LiH³⁺ at a bond length of 1.5 in a trap, lowest π state: bounding the mean square distance from the axis from both sides by a moment bootstrap

An electron moves around two fixed nuclei on the z axis: A, of charge 3, at z = −0.75, and B, of charge 1, at z = 0.75. Its distances are a from A, b from B and r from the origin. A harmonic trap of frequency 1 is centred on the origin. E is the lowest level with angular momentum 1 about the z axis. In atomic units, without the constant Coulomb energy between A and B,
  H = −∇²/2 + V, with V = −3/a − 1/b + r²/2.
Take it as known from a trial state that E ≤ −0.66439. The trial state's other means are not bounds, however. The task is to bound the mean square distance from the axis in the exact state, without a basis set.

Use the prolate spheroidal coordinates λ = 2(a + b)/3 and μ = 2(a − b)/3, and let p = λ² − μ², so that λ ≥ 1, −1 ≤ μ ≤ 1 and V = 9(−1 + λ² + μ²)/32 − 16λ/(3p) + 8μ/(3p). The lowest state is unique and has no nodes beyond those that its symmetry forces, so it is χ times a function of λ and μ, where χ = x + iy. As ∇²χ = 0, ∇²(χf) = χΔf, where Δf = ∇²f + 2∇χ·∇f/χ. Then
  |∇λ|² = 16(λ² − 1)/(9p), |∇μ|² = 16(1 − μ²)/(9p), ∇λ·∇μ = 0, Δλ = 64λ/(9p), Δμ = −64μ/(9p).
The quantity to bound is the mean of O = −9/16 + 9λ²/16 + 9μ²/16 − 9λ²μ²/16. In the trial state, which comes from a large variational calculation, this mean is about 1.12 (computed).

Let ψ be the lowest state, ⟨X⟩ the mean of X with weight |ψ|², and g = ∇ ln(ψ/χ). For any function f, ⟨f(H − E)⟩ = 0, which after integrating by parts reads
  ⟨f|g|²/2 + f(V − E) − Δf/4⟩ = 0.
For any vector field Y, integrating by parts gives
  ⟨Y·g + div Y/2⟩ = 0,
where div includes the weight |χ|², so that div(h∇v) = ∇h·∇v + hΔv. Here Y and ∇f must stay bounded near the charges, have no jumps, and grow at most like a power, so that no boundary term is left. The bootstrap keeps a few of these identities, forgets that they come from a wave function, and allows any probability distribution of the configuration and of g that satisfies them. The bound is the most extreme mean of any allowed distribution. An identity that this distribution already satisfies can't improve it alone. One that it violates may not either, if other distributions tie with it. To prove a bound, add the identities with multipliers, so that f and Y become sums. Completing the square in g gives
  ⟨f(V − E) − Δf/4 + div Y/2 − |Y|²/(2f)⟩ ≤ 0, provided that f ≥ 0.
As f ≥ 0, this stays true with E raised to −0.66439. Call the function in these brackets U. Then if O + U ≥ C everywhere, ⟨O⟩ ≥ C, and if O − U ≤ C everywhere, ⟨O⟩ ≤ C. “Proved” means that this was verified rigorously for all configurations by Bernstein subdivision. Proved bounds are rounded outwards. Limits are for ε → 0⁺, and a vanishing probability can still add to a mean that is large there. The distributions are rounded, so they meet even the kept identities only to within about 3% of their terms.

Each round scans a list of 26 simple identities for single additions, taking each f with its matching Y. It also looks for groups, by adding all the identities up to some degree and, if they gain, dropping the least useful in turn. It sets aside additions that gain too little, are numerically doubtful, or would bring more than 6 new identities or 14 in all. Of the rest it keeps the one with the largest estimate of ln(old gap/new gap)/(n + 1), even if another has a better bound. Here n is the number of identities added, and the gap is to the trial state's mean of O. Any other additions shown are picked afterwards, and only if their bounds are worse and don't nearly tie. The tests on the distributions also come afterwards, and play no part in the choice.

First the lower bound. Start with (1) and (2):
  (1) f = 1: ⟨|g|²⟩/2 + 9⟨−1 + λ² + μ²⟩/32 − 16⟨λ/p⟩/3 + 8⟨μ/p⟩/3 − E = 0.
  (2) Y = ∇λ: ⟨∇λ·g⟩ + 32⟨λ/p⟩/9 = 0.
These alone give nothing beyond the range of O itself (computed).

Round 1. Some of the candidate identities:
  (3) Y = μ∇μ: ⟨μ∇μ·g⟩ + 8⟨1/p⟩/9 − 40⟨μ²/p⟩/9 = 0.
  (4) Y = λ∇λ: ⟨λ∇λ·g⟩ + 40⟨λ²/p⟩/9 − 8⟨1/p⟩/9 = 0.
  (5) f = μ: ⟨μ|g|²⟩/2 + 16⟨μ/p⟩/9 − 16⟨λμ/p⟩/3 + 8⟨μ²/p⟩/3 + 9⟨μ(−1 + λ² + μ²)⟩/32 − E⟨μ⟩ = 0.
  (6) Y = μ∇λ: ⟨μ∇λ·g⟩ + 32⟨λμ/p⟩/9 = 0.
  (7) Y = ∇μ: ⟨∇μ·g⟩ − 32⟨μ/p⟩/9 = 0.
  (8) Y = λμ∇μ: ⟨λμ∇μ·g⟩ + 8⟨λ/p⟩/9 − 40⟨λμ²/p⟩/9 = 0.
Adding identities to those kept so far would give (computed):
  (3): ⟨O⟩ ≥ 0.17
  (4): no gain (meaning under about 1% of what is left to gain)
  (5) and (6): no gain
  (7): no gain
  (8): ⟨O⟩ ≥ 0.33
Keep (8). With f = 0.34 and Y = 0.8∇λ − 0.5λμ∇μ, ⟨O⟩ ≥ 0.3 is proved.
The allowed distribution with the smallest ⟨O⟩ is about this one (computed), which no wave function has:
  probability 0.78 at λ = 1.38, μ = −0.43 (0.71 from A), with g = −2.35∇λ − 0.873∇μ
  probability 0.22 at λ = 2.56, μ = −1 (on the axis, 1.2 from A), with g = −2.35∇λ − 3.76∇μ

Round 2. Some of the candidate identities, tested on this distribution with E = −0.66439:
  (7) as above.
    Here the left side is −0.574 + 0.834 ≈ 0.260.
  (3) as above.
    Here the left side is 0.247 + 0.438 − 0.549 ≈ 0.136.
  (4) as above.
    Here the left side is −4.72 + 4.99 − 0.44 ≈ −0.17.
  (5) as above.
    Here the left side is −2.05 − 0.42 + 1.98 + 0.33 − 0.51 − 0.37 ≈ −1.04.
  (6) as above.
    Here the left side is 1.66 − 1.32 ≈ 0.34.
  (9) Y = λ∇μ: ⟨λ∇μ·g⟩ − 32⟨λμ/p⟩/9 = 0.
    Here the left side is −0.79 + 1.32 ≈ 0.53.
Adding identities to those kept so far would give (computed):
  (3), (4) and (7): ⟨O⟩ ≥ 0.65
  (5) and (6): ⟨O⟩ ≥ 0.39
  (9): ⟨O⟩ ≥ 0.40
Keep (3), (4) and (7). Leaving one of them out would give, for example (computed):
  (3) and (7) alone: ⟨O⟩ ≥ 0.51
  (4) and (7) alone: ⟨O⟩ ≥ 0.44
With f = 2.65 and Y = (3.2 + λ)∇λ + (2 + 1.7μ − 1.5λμ)∇μ, ⟨O⟩ ≥ 0.62 is proved.
The allowed distribution with the smallest ⟨O⟩ is about this one (computed), which no wave function has:
  probability 0.824 at λ = 1.6, μ = −0.31 (0.97 from A), with g = −1.81∇λ − 0.837∇μ
  probability 0.14 at λ = 2.75, μ = −1 (on the axis, 1.3 from A), with g = −2.25∇λ − 1.67∇μ
  probability 0.036 at λ = 2.7, μ = 1 (on the axis, 1.3 from B), with g = −2.23∇λ + 0.13∇μ
  probability 0.054ε at λ = 1, μ = ε − 1 (at A), with g = −1.58∇λ − 0.679∇μ
  probability 0.052ε at λ = 1 + ε, μ = 1 (at B), with g = −1.58∇λ − 0.83∇μ

Round 3. Some of the candidate identities, tested on this distribution with E = −0.66439:
  (5) as above.
    Here the left side is −1.00 − 0.21 + 1.12 + 0.30 − 0.34 − 0.24 ≈ −0.37.
  (6) as above.
    Here the left side is 0.938 − 0.747 ≈ 0.191.
  (9) as above.
    Here the left side is −0.720 + 0.747 ≈ 0.027.
  (10) Y = μ²∇λ: ⟨μ²∇λ·g⟩ + 32⟨λμ²/p⟩/9 = 0.
    Here the left side is −0.864 + 0.635 ≈ −0.229.
  (11) f = λ: ⟨λ|g|²⟩/2 − 16⟨λ/p⟩/9 − 16⟨λ²/p⟩/3 + 9⟨λ(−1 + λ² + μ²)⟩/32 + 8⟨λμ/p⟩/3 − E⟨λ⟩ = 0.
    Here the left side is 4.89 − 1.18 − 5.93 + 1.63 − 0.56 + 1.20 ≈ 0.05.
Adding identities to those kept so far would give (computed):
  (5) and (6): no gain
  (9): no gain
  (10): ⟨O⟩ ≥ 0.91
  (11): no gain
  (6): no gain
Keep (10). With f = 4.257 and Y = (4.81 + 2λ − 1.4μ²)∇λ + (3.2 − 1.5μ + 0.5λμ)∇μ, ⟨O⟩ ≥ 0.9 is proved.
The allowed distribution with the smallest ⟨O⟩ is about this one (computed), which no wave function has:
  probability 0.778 at λ = 1.88, μ = −0.41 (1.1 from A), with g = −1.96∇λ − 0.806∇μ
  probability 0.11 at λ = 1, μ = −0.53 (between A and B, 0.35 from A), with g = −1.51∇λ − 0.876∇μ
  probability 0.093 at λ = 2.46, μ = 1 (on the axis, 1.1 from B), with g = −1.96∇λ − 0.688∇μ
  probability 0.019 at λ = 1.26, μ = 1 (on the axis, 0.20 from B), with g = −1.39∇λ − 0.547∇μ

Round 4. Some of the candidate identities, tested on this distribution with E = −0.66439:
  (12) Y = λ²∇μ: ⟨λ²∇μ·g⟩ − 32⟨λ²μ/p⟩/9 = 0.
    Here the left side is −1.15 + 0.90 ≈ −0.25.
  (5) as above.
    Here the left side is −0.555 − 0.222 + 0.924 + 0.354 − 0.080 − 0.176 ≈ 0.245.
  (6) as above.
    Here the left side is 0.466 − 0.616 ≈ −0.150.
  (9) as above.
    Here the left side is −0.689 + 0.616 ≈ −0.073.
  (11) as above.
    Here the left side is 4.87 − 1.20 − 6.04 + 1.52 − 0.46 + 1.21 ≈ −0.10.
  (13) f = μ²: ⟨μ²|g|²⟩/2 − 8⟨(1 − μ²)/p⟩/9 + 32⟨μ²/p⟩/9 − 16⟨λμ²/p⟩/3 + 8⟨μ³/p⟩/3 + 9⟨μ²(−1 + λ² + μ²)⟩/32 − E⟨μ²⟩ = 0.
    Here the left side is 0.73 − 0.27 + 0.47 − 1.08 + 0.03 + 0.27 + 0.18 ≈ 0.33.
  (14) Y = μ²∇μ: ⟨μ²∇μ·g⟩ + 16⟨μ/p⟩/9 − 16⟨μ³/p⟩/3 = 0.
    Here the left side is −0.094 − 0.222 − 0.064 ≈ −0.380.
  (15) f = λ²: ⟨λ²|g|²⟩/2 − 8⟨(λ² − 1)/p⟩/9 − 32⟨λ²/p⟩/9 − 16⟨λ³/p⟩/3 + 9⟨λ²(−1 + λ² + μ²)⟩/32 + 8⟨λ²μ/p⟩/3 − E⟨λ²⟩ = 0.
    Here the left side is 9.5 − 0.6 − 4.0 − 10.8 + 3.1 − 0.7 + 2.3 ≈ −1.2.
Adding identities to those kept so far would give (computed):
  (12): no gain
  (5) and (6): no gain
  (9): no gain
  (9), (11), (13), (14) and (15): ⟨O⟩ ≥ 1.036
  (6): no gain
Keep (9), (11), (13), (14) and (15). Leaving one of them out would give, for example (computed):
  (9), (11), (13) and (14) alone: ⟨O⟩ ≥ 0.951
  (9), (11), (13) and (15) alone: ⟨O⟩ ≥ 0.991
With f = 5.5297 − λ + 0.09λ² + 0.94μ² and Y = (5.82 + λ + 0.5μ²)∇λ + (4.02 − 0.5λ + 0.4μ − 0.163λμ + 0.6μ²)∇μ, ⟨O⟩ ≥ 1.032 is proved.

Now the upper bound. Start with (1) and (2).
With f = 2.4 and Y = 5.4∇λ, ⟨O⟩ ≤ 5.4 is proved.
The allowed distribution with the largest ⟨O⟩ is about this one (computed), which no wave function has:
  probability 0.71 at λ = 3.8, μ = 0 (in the midplane), with g = −2.25∇λ
  probability 0.29 at λ = 1.18, μ = −1 (on the axis, 0.14 from A), with g = −2.25∇λ

Round 1. Some of the candidate identities, tested on this distribution with E = −0.66439:
  (3) as above.
    Here the left side is 0 + 0.70 − 3.28 ≈ −2.58.
  (7) as above.
    Here the left side is 0 + 2.63 ≈ 2.63.
Adding identities to those kept so far would give (computed):
  (3): ⟨O⟩ ≤ 2.3
  (7): ⟨O⟩ ≤ 2.0
Keep (7). With f = 2.68 and Y = 4.1∇λ + 2∇μ, ⟨O⟩ ≤ 2.06 is proved.
The allowed distribution with the largest ⟨O⟩ is about this one (computed), which no wave function has:
  probability 0.915 at λ = 2.23, μ = 0 (in the midplane), with g = −1.53∇λ − 0.746∇μ
  probability 0.062 at λ = 1.23, μ = −1 (on the axis, 0.17 from A), with g = −1.53∇λ − 0.746∇μ
  probability 0.023 at λ = 1.2, μ = 1 (on the axis, 0.15 from B), with g = −1.53∇λ − 0.746∇μ

Round 2. Some of the candidate identities, tested on this distribution with E = −0.66439:
  (5) as above.
    Here the left side is −0.081 − 0.122 + 0.458 + 0.462 − 0.017 − 0.026 ≈ 0.674.
  (4) as above.
    Here the left side is −4.72 + 5.21 − 0.32 ≈ 0.17.
  (11) as above.
    Here the left side is 3.81 − 1.11 − 6.26 + 2.32 − 0.23 + 1.42 ≈ −0.05.
  (3) as above.
    Here the left side is 0 + 0.317 − 0.770 ≈ −0.453.
  (16) Y = λμ∇λ: ⟨λμ∇λ·g⟩ + 40⟨λ²μ/p⟩/9 − 8⟨μ/p⟩/9 = 0.
    Here the left side is 0.132 − 0.478 + 0.061 ≈ −0.285.
  (6) as above.
    Here the left side is 0.106 − 0.306 ≈ −0.200.
Adding identities to those kept so far would give (computed):
  (4) and (11): ⟨O⟩ ≤ 1.97
  (3): ⟨O⟩ ≤ 1.97
  (4): ⟨O⟩ ≤ 2.01
  (16): ⟨O⟩ ≤ 2.00
  (4), (5) and (6): ⟨O⟩ ≤ 1.61
Keep (4), (5) and (6). Leaving one of them out would give, for example (computed):
  (4) and (5) alone: ⟨O⟩ ≤ 1.76
  (5) and (6) alone: ⟨O⟩ ≤ 1.85
With f = 5.22 + μ and Y = (5.7 + 1.4λ + 0.7μ)∇λ + 3.6∇μ, ⟨O⟩ ≤ 1.62 is proved.

Round 3. Adding identities to those kept so far would give (computed):
  (3): no gain
  (9): ⟨O⟩ ≤ 1.57
  (11): no gain
  (10) and (13): ⟨O⟩ ≤ 1.37
Keep (10) and (13). Leaving one of them out would give, for example (computed):
  (10) alone: ⟨O⟩ ≤ 1.45
  (13) alone: ⟨O⟩ ≤ 1.45
With f = 5.04 + 0.1μ − 0.4μ² and Y = (5.3 + 1.5λ + 0.1μ + 0.6μ²)∇λ + 3.53∇μ, ⟨O⟩ ≤ 1.39 is proved.
The allowed distribution with the largest ⟨O⟩ is about this one (computed), which no wave function has:
  probability 0.702 at λ = 2.14, μ = −0.16 (1.5 from A), with g = −1.7∇λ − 0.704∇μ
  probability 0.14 at λ = 1, μ = −0.36 (between A and B, 0.48 from A), with g = −1.38∇λ − 0.713∇μ
  probability 0.12 at λ = 1.9, μ = −1 (on the axis, 0.68 from A), with g = −1.91∇λ − 0.778∇μ
  probability 0.038 at λ = 1.55, μ = 1 (on the axis, 0.41 from B), with g = −1.76∇λ − 0.745∇μ

Round 4. Some of the candidate identities, tested on this distribution with E = −0.66439:
  (9) as above.
    Here the left side is −0.580 + 0.555 ≈ −0.025.
  (11) as above.
    Here the left side is 4.14 − 1.10 − 5.86 + 1.80 − 0.42 + 1.28 ≈ −0.16.
  (17) f = λ³: ⟨λ³|g|²⟩/2 + 8⟨λ/p⟩/3 − 8⟨λ³/p⟩ − 16⟨λ⁴/p⟩/3 − 9⟨λ³⟩/32 + 8⟨λ³μ/p⟩/3 + 9⟨λ⁵⟩/32 + 9⟨λ³μ²⟩/32 − E⟨λ³⟩ = 0.
    Here the left side is 17.7 + 1.7 − 16.7 − 22.1 − 2.2 − 1.4 + 9.8 + 0.3 + 5.3 ≈ −7.6.
  (18) Y = λ³∇λ: ⟨λ³∇λ·g⟩ + 56⟨λ⁴/p⟩/9 − 8⟨λ²/p⟩/3 = 0.
    Here the left side is −19.6 + 25.8 − 2.9 ≈ 3.3.
Adding identities to those kept so far would give (computed):
  (9): ⟨O⟩ ≤ 1.370
  (11): no gain
  (17) and (18): ⟨O⟩ ≤ 1.291
Keep (17) and (18). Leaving one of them out would give, for example (computed):
  (17) alone: no gain
With f = 4.552 + 0.16μ − 0.4μ² + 0.064λ³ and Y = (5.25 + λ + 0.36μ + 0.4μ² + 0.2λ³)∇λ + 3.38∇μ, ⟨O⟩ ≤ 1.295 is proved.

Together, 1.032 ≤ ⟨O⟩ ≤ 1.295.